Bounds on the spin states of two spin-1/2 ions joined by a ligand at 150°

The cluster has four orbitals and six electrons, with model parameters in eV:
- ions A and B: orbital d₁ at ε = −6; U = 8
- ligand L: orbitals x and y at ε = −6; U = 3, J = 0.6
Each atom has Σ εᵢnᵢ + U Σ nᵢ↑nᵢ↓, plus Kanamori's (U − 5J/2)nᵢnⱼ − 2J Sᵢ·Sⱼ + J(c†ᵢ↑c†ᵢ↓cⱼ↓cⱼ↑ + h.c.) for each pair of its orbitals. The hopping −t Σσ (c†ᵢσ cⱼσ + h.c.) has t = 0.58 for A(d₁)–L(x); t = −0.58 for B(d₁)–L(x); t = 0.16 for A(d₁)–L(y) and B(d₁)–L(y).

E(S) is this finite model's lowest energy with total spin S, measured from −24 eV, the rounded minimum without hopping. Which spin is lowest, and how much of the Hilbert space does a proof need?

Bounds are rounded outwards (lower ones down, upper ones up, after a tiny safety margin that can shift even round values). Differences and percentages come from the printed numbers.

Write n(s) for an atom with n electrons and spin s. The atomic multiplets used below are
- A and B: 0(0) at 0; 1(1/2) at −6; 2(0) at −4
- L: 2(1) at −10.8; 2(0) at −9.6 and −8.4; 3(1/2) at −12; 4(0) at −12

Sort the states of spin S into classes by the multiplet on each atom, merging classes that differ by a symmetry of the bond pattern. If a state's parts have lengths xₖ, then ⟨H⟩ ≥ Σ fₖxₖ² − 2Σ τₖₗxₖxₗ, where fₖ is class k's atomic energy and τₖₗ, for l < k, is the norm of the hopping between two classes. So this comparison matrix's lowest eigenvalue bounds E(S) from below. The matrix has five classes for S = 0 and three classes for S = 1.

class | A L B | f | τ to earlier rows, S = 0 | τ to earlier rows, S = 1 | x² at the bound, S = 0 | true weight
1 | 1(1/2) 4(0) 1(1/2) | 0 | – | – | 0.850 | 0.856
2 | 2(0) 3(1/2) 1(1/2) | 2 | 0.851 to 1 | 0.851 to 1 | 0.144 | 0.140
3 | 2(0) 2(1) 2(0) | 5.2 | no such state | 0.851 to 2 | – | –
4 | 2(0) 2(0) 2(0) | 6.4 | 0.851 to 2 | no such state | 0.002 | 0.002
5 | 2(0) 2(0) 2(0) | 7.6 | 0.851 to 2 | no such state | 0.002 | 0.001
6 | 2(0) 4(0) 0(0) | 8 | 0.851 to 2 | no such state | 0.002 | 0.001

With their entries unrounded, the matrices' lowest eigenvalues are at least −0.3506 and −0.3294. Next, keep all states below a cut in f. Alone they give an upper bound. Keeping their coupling to the rest, whose own block is replaced by floors from its comparison matrix, gives a lower bound. For S = 0 the cuts keep 1, 5 and 5 of 10 states. The last row is a verified diagonalization, and the others took 0.04 s in all.

method | E(0) | E(1)
classes by charge alone | ≥ −0.351 | ≥ −0.330
classes by multiplet | ≥ −0.351 | ≥ −0.330
cut at 1 eV | [−0.351, 0.001] | [−0.330, 0.001]
cut at 3 eV | [−0.345, −0.313] | [−0.318, −0.313]
cut at 6 eV | [−0.345, −0.313] | [−0.318, −0.317]
all states | [−0.3443, −0.3442] | [−0.3174, −0.3173]

For S = 0 the multiplet bound misses the last row's upper end by 0.0064 eV, or 1.9% of |E(0)|, which measures the gain from hopping. Making the true state's couplings between classes all negative changes nothing, so the slack comes from its parts not attaining the norms and floors. The ground state is a singlet, and the triplet is 26.8 to 27.0 meV higher. Given its upper bound, the rows down to classes by charge alone already exclude the other spin shown.

With every hopping scaled, the bound by multiplet and a numerical eigenvector give these brackets.

factor | E(0) | E(1) | width/|E(0)|
0.25 | [−0.02259, −0.02254] | [−0.02247, −0.02239] | 0.22%
0.5 | [−0.08979, −0.08927] | [−0.0882, −0.0871] | 0.58%
1.5 | [−0.758, −0.735] | [−0.679, −0.636] | 3.1%
2 | [−1.280, −1.231] | [−1.098, −1.008] | 4.0%